Three lower bounds compared for a Hulthén potential with exponential terms

A particle in three dimensions has H = −∇² + V with V = −4/(e^r − 1) + 2e^(−r) (ħ²/2m = 1). E₀ is its lowest energy. Bound E₀ by a solvable potential, by a factorization and by Temple's inequality.

Bounds are rounded outwards (lower ones down, upper ones up), and energy variances are rounded up. Gaps, percentages and ratios of misses come from the rounded numbers as printed.

The ground state has no node, so work among s states. On u = rψ, with u(0) = 0, H acts as −u″ + Vu. Put z = 1 − e^(−r) ∈ (0, 1), so that z′ = 1 − z and V = −4/z + 6 − 2z.

The Hulthén potential V₀ = −4/z has levels eₙ = −(4 + (n + 1)²)²/(2n + 2)² while (n + 1)² < 4, and a continuum from −4. Since
  V − V₀ − 4 = 2 − 2z = 2(1 − z) ≥ 0
min–max gives E₀ ≥ −25/4 + 4 = −9/4.

For real W(r), integrating ‖u′ + Wu‖² by parts gives H = A†A + U, with A = d/dr + W and U = V + W′ − W² (it is enough to treat u that vanish near r = 0). As A†A ≥ 0, E₀ ≥ inf U, and a number lies under U if the difference can be written with no negative term. With W = a/z + b, U = −(a² + a)/z² + (−2ab + a − 4)/z + 6 − b² − 2z, and inf U is largest near a = −0.922 and b = 2.22. For W = 11/5 − 9/(10z),
  W′ = 9/(10z²) − 9/(10z) and W² = 81/(100z²) − 99/(25z) + 121/25
  U = 9/(100z²) − 47/(50z) + 29/25 − 2z
  z²(U + 7/4) = 9/100 − 47z/50 + 291z²/100 − 2z³ = (z − 1/5)²(25/12 − 2z) + (2/75)(z − 1/2)² ≥ 0
so E₀ ≥ −7/4 = −1.75.

Let E₁ be the bottom of the rest of the spectrum in this sector. With the same comparison to V₀ = −4/z, min–max gives E₁ ≥ −4 + 4 = 0. If E₁ ≥ ρ, then (H − E₀)(H − ρ) ≥ 0, so a state of mean energy η < ρ and variance σ² gives Temple's bounds η − σ²/(ρ − η) ≤ E₀ ≤ η.

For u = φ = z e^(−7r/5), (H − 6/25)u = (−1/(5z) − 2z)φ. Averaging over the normalized φ², ⟨zⁿ⁺¹⟩/⟨zⁿ⟩ = 5(n + 3)/(5n + 29), so ⟨1/z²⟩ = 228/25, ⟨1/z⟩ = 12/5, ⟨z⟩ = 15/29 and ⟨z²⟩ = 150/493. Then
  (u, (H − 6/25)u) = ⟨−1/(5z) − 2z⟩ = −12/25 − 30/29 = −1098/725
  ‖(H − 6/25)u‖² = ⟨1/(25z²) + 4/5 + 4z²⟩ = 228/625 + 4/5 + 600/493 = 733904/308125
so η = 6/25 − 1098/725 = −924/725 and σ² = 733904/308125 − (1098/725)² < 0.0882. Thus E₀ ≥ −924/725 − 0.0882/(924/725) > −1.344.

So −1.344 ≤ E₀ ≤ −1.274, a gap of 5.4% of the binding energy. Numerically (uncertified) E₀ ≈ −1.2866. On the same scale the lower bounds −2.250, −1.750 and −1.344 miss it by 75%, 36% and 4.5%, and the upper by 0.98%. Here Temple's inequality comes 0.4634/0.0574 ≈ 8.1 times closer than the factorization.